Cutting planes from counting electrons and coupling spins: the out-of-plane π and unpaired electrons of the triplet [CH2]O[C]=S

The triplet C₂H₂OS (SMILES [CH2]O[C]=S, with its heavy atoms numbered from the left). It lies in the xy plane. Bond lengths in Å: C3–S 1.61. We keep 6 electrons in 5 localized ROHF/cc-pVDZ orbitals of the triplet, and freeze the other 32. Filled in the mean field: 1 = pz(O), 2 = πz(C3–S). Half filled: 3 = sp(C3) + p(S), 4 = pz(C1). Empty: 5 = πz*(C3–S).

H = Σ h_pq E_pq + ½ Σ (pq|rs)(E_pq E_rs − δ_qr E_ps), where E_pq = a_p†a_q + b_p†b_q, and a and b annihilate up and down electrons. Our bounds are for this finite model, defined by these rounded integrals, with h_pq = h_qp, (pq|rs) = (qp|rs) = (rs|pq) and all others zero. Repulsion integrals under 3 were replaced by their mean field. All energies are in millihartree.
h11 = −2460, h22 = −1805, h33 = −1931, h44 = −1624, h55 = −1820, h12 = −77, h14 = 99, h15 = 84, h24 = 53, h25 = −205, h45 = 43
(11|11) = 673, (11|22) = 236, (11|33) = 326, (11|44) = 357, (11|55) = 383, (22|22) = 420, (22|33) = 330, (22|44) = 186, (22|55) = 364, (33|33) = 522, (33|44) = 215, (33|55) = 434, (44|44) = 510, (44|55) = 242, (55|55) = 471
(12|12) = 7, (13|13) = 6, (14|14) = 42, (15|15) = 66, (23|23) = 10, (24|24) = 6, (25|25) = 86, (34|34) = 3, (35|35) = 32, (45|45) = 25
(11|12) = −6, (11|14) = −73, (11|15) = −126, (11|24) = −17, (11|25) = 73, (11|45) = 35, (22|12) = 4, (22|14) = −22, (22|15) = 34, (22|24) = 14, (22|25) = −24, (22|45) = −39, (33|12) = 23, (33|14) = −42, (33|15) = 30, (33|24) = −14, (33|25) = 79, (33|45) = −41, (44|12) = −5, (44|14) = 57, (44|15) = −27, (44|24) = −22, (44|25) = 24, (44|45) = 61, (55|12) = 22, (55|14) = −48, (55|15) = 19, (55|24) = −13, (55|25) = 80, (55|45) = −39
(12|14) = −3, (12|15) = 14, (12|24) = −4, (12|25) = 19, (12|45) = −8, (13|23) = 3, (13|35) = 7, (14|15) = 19, (14|25) = −16, (14|45) = 13, (15|25) = 6, (15|45) = −26, (23|35) = 11, (24|25) = −21, (25|45) = −7, (34|35) = −6

How far can a lower bound on the energy E of the lowest triplet be raised by linear inequalities that can be derived by hand, with no new matrix conditions? The variational 2-RDM (two-electron reduced density matrix) lower bound, or bootstrap, is a semidefinite program. Its unknowns are the one- and two-body moments (expectation values), and it minimizes ⟨H⟩ under conditions that the true state meets. The moments that it finds, the minimizer, need not be those of any state. They can be taken real, and averaged over spin rotations and the changes of orbitals' signs that leave H unchanged. For an open shell, averaging over rotations makes the program smaller but the bound weaker. We start with the sum rules ⟨N⟩ = 6, ⟨E_pq N⟩ = 6⟨E_pq⟩ and ⟨S²⟩ = 2, and with ⟨O†O⟩ ≥ 0 for every O that removes two electrons (the P condition), adds two (Q) or moves one (G). At each step we try several further conditions, and keep the cheapest that gains at least three quarters as much as the best.

For orbital 1, say, α1 = a1†a1, β1 = b1†b1, α1′ = 1 − α1, n1 = E11, m1 = 2 − n1, q1 = n1 − 1, S1 is its spin, and z1, s1 and d1 project on zero, single and double occupation. A configuration lists the number of electrons in each orbital. The upper bound comes from a trial state, here the lowest triplet eigenvector, at −7533.922. Its main configurations, with their weights rounded down, are 22110 97.2%, 20112 1.4%, 21111 0.50%, 02112 0.23%, 12111 0.18%, 20121 0.15%. Numbers are computed in floating point unless they are called proved. Proved bounds are rounded outwards. Unproved energies and gains can be off by 1 in their last digit, as we round them so that they add up. Working uses the printed numbers, an expectation value given without working uses the unrounded moments, and a 0 may be a small number rounded.

Step 1. P, Q and G give −7538.332, which leaves a gap of 4.410. We show a few of the moments, rounded, in units of 10⁻⁴. We mostly pick ones that differ a lot from the trial state's, or that a test below depends on.
moment | meaning | trial state | minimizer
d5 | πz*(C3–S) doubly occupied | 173 | 251
S2·S3 | spin correlation of πz(C3–S) and orbital 3 | −37 | 16
S2·S4 | spin correlation of πz(C3–S) and pz(C1) | 2 | 40
S3·S5 | spin correlation of orbital 3 and πz*(C3–S) | 15 | 99
S4·S5 | spin correlation of pz(C1) and πz*(C3–S) | 8 | −74
E54 | an electron from pz(C1) to πz*(C3–S) | −298 | −532
E52² | a pair from πz(C3–S) to πz*(C3–S) | −2341 | −2615
Against the trial state, the minimizer changes the terms of H that move no electrons by +8.34. Among the others, it saves most on moving a pair from πz(C3–S) to πz*(C3–S) (−2.35), then an electron from pz(C1) to πz*(C3–S) (−2.24), then an electron from pz(O) to πz*(C3–S) (−1.93).

To find the numbered tests, we scan thousands of simple inequalities at the minimizer, and pick a few that it breaks, favouring short ones with a large estimated gain. For contrast, we sometimes add one that it meets.

(1) Let T = S2 + S3, the spin of πz(C3–S) and orbital 3, and R = S − T. They must couple to spin 1, so T·S = ½(S² + T² − R²) is 0 if T² = 0, and otherwise has these ranges: T² = ¾, −½ to 1; T² = 2, −1 to 2. So 2 + 4 T² − 5 T·S ≥ 0.
⟨T²⟩ = ⟨¾ s2 + ¾ s3 + 2 S2·S3⟩ = ¾(71) + ¾(9977) + 2(16) = 7568
⟨T·R⟩ = ⟨S1·S2 + S2·S4 + S2·S5 + S1·S3 + S3·S4 + S3·S5⟩ = −7 + 40 + (−23) + 24 + 2460 + 99 = 2593
With T·S = T² + T·R, ⟨2 + 4 T² − 5 T·S⟩ = ⟨2 − T² − 5 T·R⟩ = 20000 − 7568 − 5(2593) = −533, which is impossible. The trial state gives 133. Mixing in 533/666 ≈ 80% of the trial state would repair it, so alone it can close at most that much of the gap.

(2) The spin of orbital 3 can couple to πz*(C3–S) only while that holds one electron, and S3·S5 is −¾ in a singlet and ¼ in a triplet. So S3·S5 ≤ ¼ s5.
⟨¼ s5 − S3·S5⟩ = ¼(73) − 99 ≈ −81, which is impossible. The trial state gives 11.

(3) While orbital 3 holds one electron, the other orbitals have spin ½ or 3/2, to make 1 in all. Then S3·S = ½(S² + S3² − (S − S3)²) is 1 or −½. So S3·S ≤ s3.
⟨S3·S⟩ = ⟨¾ s3 + S1·S3 + S2·S3 + S3·S4 + S3·S5⟩ = ¾(9977) + 24 + 16 + 2460 + 99 ≈ 10082
⟨s3 − S3·S⟩ = 9977 − 10082 = −105, which is impossible. The trial state gives 48. So alone it can close at most 105/153 ≈ 69% of the gap.

(4) Let F be the part of H on πz(C3–S), orbital 3 and πz*(C3–S), with the mean field of electrons outside (2 in orbital 1, 1 in orbital 4), which makes h22 = −1157, h33 = −1071.5, h55 = −890.5, h23 = 0, h25 = −49 and h35 = 0.
Diagonalizing it for each number of electrons and spin that can occur there, and rounding down to eighths, shows that F is at least: (0, 0) 0, (1, ½) −1165.75, (2, 0) −1941.125, (2, 1) −1909.625, (3, ½) −2326.625, (3, 3/2) −2119, (4, 0) −2241.625, (4, 1) −2178.875, (5, ½) −1670.875, (6, 0) −569.
With X = n2 + n3 + n5 − 3 and T = S2 + S3 + S5, it follows that F ≥ L = −2378.625 − 135 X + 196 X² + 69 T². This is a subsystem constraint.
As plain numbers, the minimizer has ⟨F⟩ = −2321.19, ⟨X⟩ = 0.0124, ⟨X²⟩ = 0.0218 and ⟨T²⟩ = 0.7774, so ⟨F − L⟩ = −2321.19 + 2378.625 + 135(0.0124) − 196(0.0218) − 69(0.7774) ≈ 1.2, so it holds. The trial state gives 2.16.

A triangle inequality says that the probabilities of an occupation pattern on three spin orbitals and of its opposite have a nonnegative sum.
A condition's cost is its number of Lagrange multipliers: one for an equation or inequality, and r(r + 1)/2 for each spin block with r rows, which makes 1000 for P, Q and G. Its gain is the rise in the bound when we add it and solve again.
condition | cost | gain
(1) alone | 1 | 0.237
(2) alone | 1 | 0.528
(3) alone | 1 | 0.244
(3) for every choice of orbitals | 5 | 0.313
(1) for every choice of orbitals | 10 | 0.263
(2) for every choice of orbitals | 20 | 0.568
all triangle inequalities | 240 | 0.147
We keep (2) alone, and the gap falls to 3.882.

Step 2.
moment | meaning | trial state | minimizer
m2n5 | holes in πz(C3–S) times electrons in πz*(C3–S) | 660 | 843
q4n5 | excess electrons in pz(C1) times electrons in πz*(C3–S) | 8 | 108
S1·S4 | spin correlation of pz(O) and pz(C1) | −11 | −50
S2·S4 | spin correlation of πz(C3–S) and pz(C1) | 2 | 45
E51 | an electron from pz(O) to πz*(C3–S) | 135 | 176

(5) The spin of pz(C1) can couple to πz(C3–S) only while that holds one electron. So S2·S4 ≤ ¼ s2.
⟨¼ s2 − S2·S4⟩ = ¼(68) − 45 = −28, which is impossible. The trial state gives 13.4. So alone it can close at most 28/41.4 ≈ 68% of the gap.

(6) An orbital that is empty or doubly occupied acts as a spin ½ (Anderson's pseudospin), which adding a pair flips. W = ¼[(n4 − 1)(n5 − 1) − (E45² + E54²)] is a product of the pseudospins of pz(C1) and πz*(C3–S). It is ¼ or −¾ if neither is singly occupied, and otherwise 0. So W ≤ ¼(1 − s4).
⟨¼(1 − s4) − W⟩ = ⟨¼ + ¼ q4 − ¼ s4 − ¼ q4n5 + ½ E54²⟩ = 2500 + ¼(30) − ¼(9901) − ¼(108) + ½(−40) = −14.75, which is impossible. The trial state gives 15.2. So alone it can close at most 14.75/29.95 ≈ 49% of the gap.

(7) X = α4 + β5 − α1′ − β2′ takes integer values, so X(X − 1) ≥ 0.
⟨½X(X − 1)⟩ = ⟨α1′ + β2′ + α1′β2′ − α1′α4 − α1′β5 − β2′α4 − β2′β5 + α4β5⟩ = 81 + 222 + 36 − 79 − 74 − 150 − 217 + 163 = −18, which is impossible. The trial state gives 7.3. So alone it can close at most 18/25.3 ≈ 71% of the gap.

(8) Let T = S1 + S4 + S5, the spin of pz(O), pz(C1) and πz*(C3–S), and X = s4 − s1 − s5. If just 4 is singly occupied, X = 1 and a spin is left over, so T² ≥ ¾. Otherwise X ≤ 0. So T² ≥ ¾X.
⟨T² − ¾X⟩ = ⟨(3/2) s1 + (3/2) s5 + 2 S1·S4 + 2 S1·S5 + 2 S4·S5⟩ = (3/2)(60) + (3/2)(86) + 2(−50) + 2(−6) + 2(5) = 117, so it holds. The trial state gives 209.

condition | cost | gain
(5) alone | 1 | 0.028
(6) alone | 1 | 0.031
(7) alone | 1 | 0.056
(3) for every choice of orbitals | 5 | 0.004
(1) for every choice of orbitals | 10 | 0.037
(7) for every choice of orbitals | 15 | 0.056
(5) for every choice of orbitals | 20 | 0.040
(6) for every choice of orbitals | 20 | 0.032
(8) for every choice of orbitals | 30 | 0.000
all triangle inequalities | 240 | 0.008
The last addition has cut the gain of (3) for every choice of orbitals from 0.313 to 0.004. We keep (7) alone, and the gap falls to 3.826.

Step 3.
moment | meaning | trial state | minimizer
z1 | pz(O) empty | 28 | 50
m1m2 | holes in pz(O) times holes in πz(C3–S) | 9 | 139
m2n5 | holes in πz(C3–S) times electrons in πz*(C3–S) | 660 | 840
S1·S3 | spin correlation of pz(O) and orbital 3 | 1 | 22
E51 | an electron from pz(O) to πz*(C3–S) | 135 | 147

(9) W = S1·S4 − S1·S3 vanishes unless pz(O) has an unpaired electron. If only orbital 4 has one too, W ≥ −¾, and if only 3 has, W ≥ −¼. If both have, W is 0 in the quartet and ±½√3 in the doublets. So, rounding down, W ≥ −⅞ s1.
⟨⅞ s1 + S1·S4 − S1·S3⟩ = ⅞(62) + (−46) − 22 = −13.75, which is impossible. The trial state gives 17.4. So alone it can close at most 13.75/31.15 ≈ 44% of the gap.

(10) X = α5 + β5 − β1′ − β2′ takes integer values, so X(X − 1) ≥ 0.
⟨½X(X − 1)⟩ = ⟨β1′ + β2′ + β1′β2′ − β1′α5 − β1′β5 − β2′α5 − β2′β5 + α5β5⟩ = 81 + 222 + 32 − 73 − 77 − 205 − 216 + 224 = −12, which is impossible. The trial state gives 7.1. So alone it can close at most 12/19.1 ≈ 63% of the gap.

(11) The spin of orbital 3 can couple to pz(O) only while that holds one electron. So S1·S3 ≤ ¼ s1.
⟨¼ s1 − S1·S3⟩ = ¼(62) − 22 = −6.5, which is impossible. The trial state gives 7.1. So alone it can close at most 6.5/13.6 ≈ 48% of the gap.

condition | cost | gain
(9) alone | 1 | 0.032
(10) alone | 1 | 0.033
(11) alone | 1 | 0.014
(9), (10) and (11) | 3 | 0.055
(1) for every choice of orbitals | 10 | 0.029
(11) for every choice of orbitals | 20 | 0.021
(5) for every choice of orbitals | 20 | 0.021
(10) for every choice of orbitals | 30 | 0.033
(9) for every choice of orbitals | 60 | 0.032
We keep (9), (10) and (11), and the gap falls to 3.771.

One more scan finds no promising inequality that differs much from the earlier tests, so we stop.

Erdahl's T1 condition is ⟨O†O + OO†⟩ ≥ 0 for any sum O of products of three annihilators. The three-body terms cancel. T2 is like T1, but for products of a creator followed by two annihilators. T2′ extends T2 by letting each of its two squares add its own single annihilators, on any of the same orbitals, to O.
These three additions cost 5, and close 14% of the gap. Leaving out each addition in turn would lose 0.603, 0.061 and 0.055. For comparison, P, Q and G would leave 1.146 with all of T1 at a cost of 875, or 0.077 with all of T2′ at a cost of 10455. On top of all of T2′, our inequalities would add next to nothing.

For the member of the multiplet with Sz = S, which S₊ annihilates, instead of the average over rotations, P, Q and G alone would cost 2795 and leave an energy gap of 0.066.

For the conditions that we kept, the Lagrange multipliers write H as a constant plus terms with nonnegative expectation values (a sum-of-squares certificate, too long to print). Rounding them and the trial state, checking in exact arithmetic and rounding the result outwards proves −7537.693 ≤ E ≤ −7533.921.
Evaluating the certificate in the trial state shows where the remaining gap is, rounded so as to add up: 0.270 in P, 1.196 in Q, 2.060 in G, 0.110 in (2), 0.050 in (7) and 0.085 in (9), (10) and (11).